Completing the square for a well with an algebraic tail on the line

(a) A particle on the line has H = −d²/dx² + V with V = −8/(1 + x²) + 10/(1 + x²)² (ħ²/2m = 1). E₀ is its lowest energy. Bound E₀ from below by factorizing H, and from above by a trial state.
(b) As in (a), with V = −36/(1 + x²) + 10/(1 + x²)².

Bounds are rounded outwards (lower ones down, upper ones up). Gaps, and the percentages by which bounds miss, come from the rounded numbers as printed.

(a) The ground state has no node, so work among even states. Put y = 1/(1 + x²) ∈ (0, 1], so that y′ = −2xy², x² = 1/y − 1 and V = 10y² − 8y.

For real W(x), integrating ‖ψ′ + Wψ‖² by parts gives H = A†A + U, with A = d/dx + W and U = V + W′ − W². As A†A ≥ 0, E₀ ≥ inf U, and a number lies under U if the difference can be written with no negative term.

With W = axy³, U = −8y + 10y² − 5ay³ + 6ay⁴ − a²y⁵ + a²y⁶, and inf U is largest near a = −3.24. For W = −5xy³/2,
  W′ = 25y³/2 − 15y⁴ and W² = 25y⁵/4 − 25y⁶/4
  U = −8y + 10y² + 25y³/2 − 15y⁴ − 25y⁵/4 + 25y⁶/4
  U + 4/3 = (y − 1/3)²[(1 − y)[y(1 − y)(125/12 + 25y/4) + 5y/2 + 625/54] + 71/324] + (y − 31/216)² + 37/15552 ≥ 0
so E₀ ≥ −4/3 > −1.334.

With W = x(ay + by²), U = −(a² + a + 8)y + (a² − 2ab + 2a − 3b + 10)y² + (2ab − b² + 4b)y³ + b²y⁴, and inf U is largest near a = 1.00 and b = −4.00. For W = x(y − 4y²),
  W′ = −y + 14y² − 16y³ and W² = y − 9y² + 24y³ − 16y⁴
  U = −10y + 33y² − 40y³ + 16y⁴
  U + 1 = 1 − 10y + 33y² − 40y³ + 16y⁴ = 16(1 − y)²(y − 1/4)² ≥ 0
so E₀ ≥ −1.

With W = x(ay + by² + ky³), U = −(a² + a + 8)y + (a² − 2ab + 2a − 3b + 10)y² + (2ab − 2ak − b² + 4b − 5k)y³ + (2ak + b² − 2bk + 6k)y⁴ + (2bk − k²)y⁵ + k²y⁶, and inf U is largest near a = 1.61, b = −6.53 and k = 2.71. For W = x(5y/3 − 20y²/3 + 3y³),
  W′ = −5y/3 + 70y²/3 − 125y³/3 + 18y⁴ and W² = 25y/9 − 25y² + 230y³/3 − 850y⁴/9 + 49y⁵ − 9y⁶
  U = −112y/9 + 175y²/3 − 355y³/3 + 1012y⁴/9 − 49y⁵ + 9y⁶
  U + 19/20 = (y − 1/5)²[(y − 3/4)²[9(y − 319/180)² + 2149/200] + 2(y − 5/8)² + 2099/96000 + 127y/9000] + (1/4)(y − 2/5)² + 1/9375 + 697y/56250 ≥ 0
so E₀ ≥ −19/20 = −0.95.

Upper bound. The mean energy of any trial state is at least E₀. The state ψ = y^a has ⟨yⁿ⁺¹⟩/⟨yⁿ⟩ = (4a + 2n − 1)/(2(2a + n)), and kinetic energy a(4a − 1)/(2(2a + 1)). So ⟨H⟩ = a(4a − 1)/(2(2a + 1)) − 2(4a − 1)/a + 5(4a + 1)(4a − 1)/(4a(2a + 1)), which has a minimum near a = 0.371, and a = 1/2 gives E₀ ≤ 1/8 − 4 + 15/4 = −1/8 = −0.125.

A more flexible state does better. Take ψ = (1 − 3y/4)φ with φ = y^(3/4), so that ψ′/φ = x(21y²/8 − 3y/2). Averaging over the normalized φ², ⟨yⁿ⁺¹⟩/⟨yⁿ⟩ = 2(n + 1)/(2n + 3), so ⟨y⟩ = 2/3, ⟨y²⟩ = 8/15, ⟨y³⟩ = 16/35 and ⟨y⁴⟩ = 128/315. Then
  norm = ⟨1 − 3y/2 + 9y²/16⟩ = 1 − 1 + 3/10 = 3/10
  kinetic = ⟨9y/4 − 81y²/8 + 945y³/64 − 441y⁴/64⟩ = 3/2 − 27/5 + 27/4 − 14/5 = 1/20
  potential = ⟨−8y + 22y² − 39y³/2 + 45y⁴/8⟩ = −16/3 + 176/15 − 312/35 + 16/7 = −8/35
and E₀ ≤ (1/20 − 8/35)/(3/10) = −25/42 < −0.595.

So −0.950 ≤ E₀ ≤ −0.595, a gap of 45% of the binding energy. Numerically (uncertified) E₀ ≈ −0.7894. On the same scale the lower bounds −1.334, −1.000 and −0.950 miss it by 69%, 27% and 20%, and the upper bounds −0.125 and −0.595 by 84% and 25%. In the numerical state, and for the last W, ⟨A†A⟩ makes up 14% of E₀ + 19/20 and ⟨U + 19/20⟩ the other 86%.

(b) Put y = 1/(1 + x²) ∈ (0, 1], so that y′ = −2xy², x² = 1/y − 1 and V = 10y² − 36y.

With W = axy, U = −(a² + a + 36)y + (a² + 2a + 10)y², and inf U is largest near a = 3.47. For W = 7xy/2,
  W′ = 7y² − 7y/2 and W² = 49y/4 − 49y²/4
  U = 117y²/4 − 207y/4
  U + 4761/208 = 4761/208 − 207y/4 + 117y²/4 = (117/4)(y − 23/26)² ≥ 0
so E₀ ≥ −4761/208 > −22.8895.

With W = x(ay + by²), U = −(a² + a + 36)y + (a² − 2ab + 2a − 3b + 10)y² + (2ab − b² + 4b)y³ + b²y⁴, and inf U is largest near a = 6.64 and b = −3.06. For W = x(20y/3 − 31y²/10),
  W′ = −20y/3 + 679y²/30 − 62y³/5 and W² = 400y/9 − 772y²/9 + 15283y³/300 − 961y⁴/100
  U = −784y/9 + 10657y²/90 − 19003y³/300 + 961y⁴/100
  U + 673/30 = (1 − y)[(y − 3/4)²(23591/600 − 961y/100) + (3041/9600 − 4243y/14400)] ≥ 0
so E₀ ≥ −673/30 > −22.4334.

Upper bound. The state ψ = y^a has ⟨yⁿ⁺¹⟩/⟨yⁿ⟩ = (4a + 2n − 1)/(2(2a + n)), and kinetic energy a(4a − 1)/(2(2a + 1)). So ⟨H⟩ = a(4a − 1)/(2(2a + 1)) − 9(4a − 1)/a + 5(4a + 1)(4a − 1)/(4a(2a + 1)), which has a minimum near a = 2.34, and a = 5/2 gives E₀ ≤ 15/8 − 162/5 + 33/4 = −891/40 = −22.275.

A more flexible state does better. Take ψ = (1 − 5y/8)φ with φ = y^(13/4), so that ψ′/φ = x(85y²/16 − 13y/2). Averaging over the normalized φ², ⟨yⁿ⁺¹⟩/⟨yⁿ⟩ = 2(n + 6)/(2n + 13), so ⟨y⟩ = 12/13, ⟨y²⟩ = 56/65, ⟨y³⟩ = 896/1105 and ⟨y⁴⟩ = 16128/20995. Then
  norm = ⟨1 − 5y/4 + 25y²/64⟩ = 1 − 15/13 + 35/104 = 19/104
  kinetic = ⟨169y/4 − 1781y²/16 + 24905y³/256 − 7225y⁴/256⟩ = 39 − 959/10 + 2051/26 − 5355/247 = 376/1235
  potential = ⟨−36y + 55y² − 425y³/16 + 125y⁴/32⟩ = −432/13 + 616/13 − 280/13 + 12600/4199 = −1416/323
and E₀ ≤ (376/1235 − 1416/323)/(19/104) < −22.3296.

So −22.4334 ≤ E₀ ≤ −22.3296, a gap of 2.8% of the zero-point energy (3.66). Numerically (uncertified) E₀ ≈ −22.33516. On the same scale the lower bounds −22.8895 and −22.4334 miss it by 15% and 2.7%, and the upper bounds −22.2750 and −22.3296 by 1.6% and 0.15%. In the numerical state, and for the last W, ⟨A†A⟩ makes up 9% of E₀ + 673/30 and ⟨U + 673/30⟩ the other 91%.